Weighted cluster bounds for the extended Hubbard model on the square lattice with diagonal bonds at n = 1

Spin-½ electrons move on an infinite two-dimensional lattice. The bond vectors, in the lattice basis, are of two types:
  α (sides): (1,0), (0,1), with t = 1, V = 1.5
  β (diagonals): (1,1), (1,−1), with t = −0.3, V = 0.45
Each site has eight bonds.

  H = Σ_bonds [−t T_ij + V q_i q_j] + Σ_sites (U/2) q_i²,

with T_ij = Σ_σ (c†_iσ c_jσ + h.c.) and q_i = n_i − 1. Here U = 5. There is n = 1 electron per site, and e is the ground-state energy per site. How well do clusters of 2 to 8 sites bound e from below?

Bounds are rounded outwards (lower ones down, upper ones up), and levels are rounded down unless marked “about”. Unless stated otherwise, gaps and percentages come from the printed numbers.

Single bonds. Sharing each site's terms equally among its bonds writes H as a sum of two-site operators h.
  α, 2 per cell: h = −T_12 + 1.5 q_1 q_2 + 0.3125(q_1² + q_2²). Its covalent and even ionic singlets form [[0, −2], [−2, −0.875]]. With N = 0 to 4 electrons the lowest levels are 2.125, −0.6875, −0.4375 − 0.0625√1073 ≥ −2.4848, −0.6875 and 2.125.
  β, 2 per cell: h = 0.3 T_12 + 0.45 q_1 q_2 + 0.3125(q_1² + q_2²). Its covalent and even ionic singlets form [[0, 0.6], [0.6, 0.175]]. The levels are 1.075, 0.0125, 0.0875 − 0.0125√2353 ≥ −0.5189, 0.0125 and 1.075.
The minima add, so e ≥ 2 × (−2.4848) + 2 × (−0.5189) = −6.0074.

Upper bounds come from trial states. Uncorrelated sites, filled at random so as to minimize just the on-site terms, have energy 0. A Hartree–Fock state in a doubled cell (local spins up to 0.34, hardly any net spin) gives e ≤ −0.8344. Separate strips holding 3/4 of the bonds, in matrix-product states of bond dimension 50, give e ≤ −0.7709. A gap is the distance from a lower bound to −0.8344, relative to the energy 0.8344 gained over the uncorrelated sites.

Anderson's clusters. Averaging a ground state over the lattice's symmetries keeps its energy and gives equivalent terms equal means. So if a cluster operator h has the same total coefficient, for each type of term, as one cell of H − μ Σ q_i, then e = ⟨h⟩, which is at least the lowest level λ of h over all sectors of particle number and Sᶻ. Each bound has its own best μ, and a cluster's means refer to a mixture of the lowest states of h with the right density. The table gives the lower bound on e when each total is shared equally, and when the shares are optimized. Sites are named by position, so 10 is the site at (1,0).
row | sites | shape | bonds | largest sector | equal weights | optimized | gap | seconds
(a) | 00 01 10 | triangle | 2α 1β | 9 | −2.7288 | −2.5410 | 205% | <0.1
(b) | 00 01 10 11 | complete graph | 4α 2β | 36 | −1.6391 | −1.6391 | 96% | <0.1
(c) | 00 01 02 10 11 | five triangles | 5α 3β | 100 | −1.8175 | −1.4898 | 79% | 0.5
(d) | 00 01 02 10 11 12 | eight triangles | 7α 4β | 400 | −1.6172 | −1.4207 | 70% | 0.4
(e) | 01 02 10 11 12 20 21 | ten triangles | 8α 6β | 1225 | −1.5332 | −1.2890 | 54% | 1
(f) | 00 01 02 10 11 12 21 | ten triangles | 8α 6β | 1225 | −1.6226 | −1.3160 | 58% | 2
(g) | 00 01 02 10 11 12 20 21 | 13 triangles | 10α 7β | 4900 | −1.4504 | −1.2484 | 50% | 11
With equal weights (c) and (f) each lose to some smaller cluster. Optimized, (d) with 6 sites beats every equal-weight row.

Number the sites as listed, from 1. Row (a) has bonds α 12 13, β 23. Its optimized weights, at μ = −1.62, round to
  h = −2(T_12 + T_13)/2 + 0.6 T_23 + 2.14 q_1² + 0.36(q_2² + q_3²)/2 + 3(q_1 q_2 + q_1 q_3)/2 + 0.9 q_2 q_3 + 0.94 q_1 + 0.68(q_2 + q_3)/2.
With 0, 1, 2, … electrons the lowest levels are about 4.78, −0.05, −2.02, −2.541, −2.539, 1.31, 8.02. The proved minimum gives e ≥ −2.5410.

Row (c) has bonds α 12 14 23 25 45, β 15 24 35. Its optimized weights, at μ = −1, round to
  h = −0.57 T_12 − 0.4 T_14 − 0.13 T_23 − 0.51 T_25 − 0.39 T_45 + 0.28 T_15 + 0.3 T_24 + 0.02 T_35 + 0.24 q_1² + 1.5 q_2² + 0.07 q_3² + 0.28 q_4² + 0.41 q_5² + 0.58 q_1 q_2 + 0.13 q_1 q_4 + 0.81 q_2 q_3 + 1.14 q_2 q_5 + 0.34 q_4 q_5 − 0.15 q_1 q_5 + 0.69 q_2 q_4 + 0.36 q_3 q_5 + 0.25 q_1 + 0.27 q_2 − 0.01 q_3 + 0.23 q_4 + 0.26 q_5.
The levels are about 5.40, 0.78, −1.19, −1.495, −1.493, −1.490, −1.486, −1.40, −0.73, 2.17, 7.40. The proved minimum gives e ≥ −1.4949. A separate certificate, not shown, has less rounded coefficients, and its own minimum over all particle numbers gives −1.4898.

Row (d) has bonds α 12 14 23 25 36 45 56, β 15 24 26 35. Its optimized weights, at μ = −0.7, round to
  h = −(T_12 + T_23 + T_45 + T_56)/4 − 0.45(T_14 + T_36)/2 − 0.55 T_25 + 0.6(T_15 + T_24 + T_26 + T_35)/4 + 0.59(q_1² + q_3² + q_4² + q_6²)/4 + 1.91(q_2² + q_5²)/2 + 2.23(q_1 q_2 + q_2 q_3 + q_4 q_5 + q_5 q_6)/4 − 0.1(q_1 q_4 + q_3 q_6)/2 + 0.87 q_2 q_5 + 0.9(q_1 q_5 + q_2 q_4 + q_2 q_6 + q_3 q_5)/4 + 0.28(q_1 + q_3 + q_4 + q_6)/4 + 0.42(q_2 + q_5)/2.
The levels are about 5.70, 1.96, −0.52, −1.17, −1.31, −1.32, −1.421, −1.415, −1.24, −1.09, −0.20, 2.85, 7.10. The proved minimum gives e ≥ −1.4208. A separate certificate with less rounded coefficients gives −1.4207.

Row (e) has bonds α 12 14 25 34 36 45 47 67, β 13 15 24 37 46 57. In its certificate, at μ = −0.89, h is the sum over rows of the coefficient times the average of the operators.
operators | equal share | mean at equal shares (uncertified) | optimized coefficient, rounded
T_ij on α bonds, total −2:
  T_12, T_25, T_36, T_67 | 1/2 | 1.07 | −0.61
  T_14, T_34, T_45, T_47 | 1/2 | 0.78 | −1.39
T_ij on β bonds, total 0.6:
  T_13, T_57 | 1/3 | −0.79 | 0.05
  T_15, T_37 | 1/3 | −0.04 | 0.25
  T_24, T_46 | 1/3 | 0.01 | 0.3
q_i², total 2.5:
  q_1², q_3², q_5², q_7² | 4/7 | 0.34 | 0.75
  q_2², q_6² | 2/7 | 0.35 | 0.16
  q_4² | 1/7 | 0.40 | 1.59
q_i q_j on α bonds, total 3:
  q_1 q_2, q_2 q_5, q_3 q_6, q_6 q_7 | 1/2 | −0.16 | 0.38
  q_1 q_4, q_3 q_4, q_4 q_5, q_4 q_7 | 1/2 | −0.09 | 2.62
q_i q_j on β bonds, total 0.9:
  q_1 q_3, q_5 q_7 | 1/3 | −0.07 | 0.27
  q_1 q_5, q_3 q_7 | 1/3 | −0.02 | −0.09
  q_2 q_4, q_4 q_6 | 1/3 | −0.02 | 0.72
q_i, total 0.89:
  q_1, q_3, q_5, q_7 | 4/7 | −0.02 | 0.43
  q_2, q_6 | 2/7 | −0.01 | 0.2
  q_4 | 1/7 | 0.08 | 0.26
The levels are about 5.51, 0.71, −1.22, −1.252, −1.293, −1.285, −1.290, −1.290, −1.286, −1.278, −1.20, −0.87, −0.53, 1.97, 7.29. The proved minimum gives e ≥ −1.2928. A separate certificate with less rounded coefficients gives −1.2890. Equal weights let ⟨T_24⟩ exceed ⟨T_13⟩ by 0.80, and the optimum brings both to about −0.14.

Reweighting (e) gains 0.2442, or 35% of its gap at equal weights. By the unrounded bounds of separate runs, reweighting only T_ij gives 36% of that gain, only q_i q_j gives 12%, only q_i gives 1% and only q_i² gives 1%. Reweighting all but T_ij gives 43%, all but q_i q_j gives 70%, all but q_i gives 98% and all but q_i² gives 44%.

The gap 0.4546 of (e) splits among the terms of H by the difference of their uncertified means:
term | coefficient per site | mean in the bound | in the best trial state | part of the gap
T_ij on α bonds | −2 | 0.8576 | 0.6622 | 0.391
T_ij on β bonds | 0.6 | −0.1361 | 0.0000 | 0.082
q_i² | 2.5 | 0.3251 | 0.2638 | −0.153
q_i q_j on α bonds | 3 | −0.0995 | −0.0548 | 0.134
q_i q_j on β bonds | 0.9 | −0.0069 | −0.0057 | 0.001

Result: −1.2484 ≤ e ≤ −0.8344, a gap of 50%. The lower bound comes from row (g), by a separate certificate that is not shown.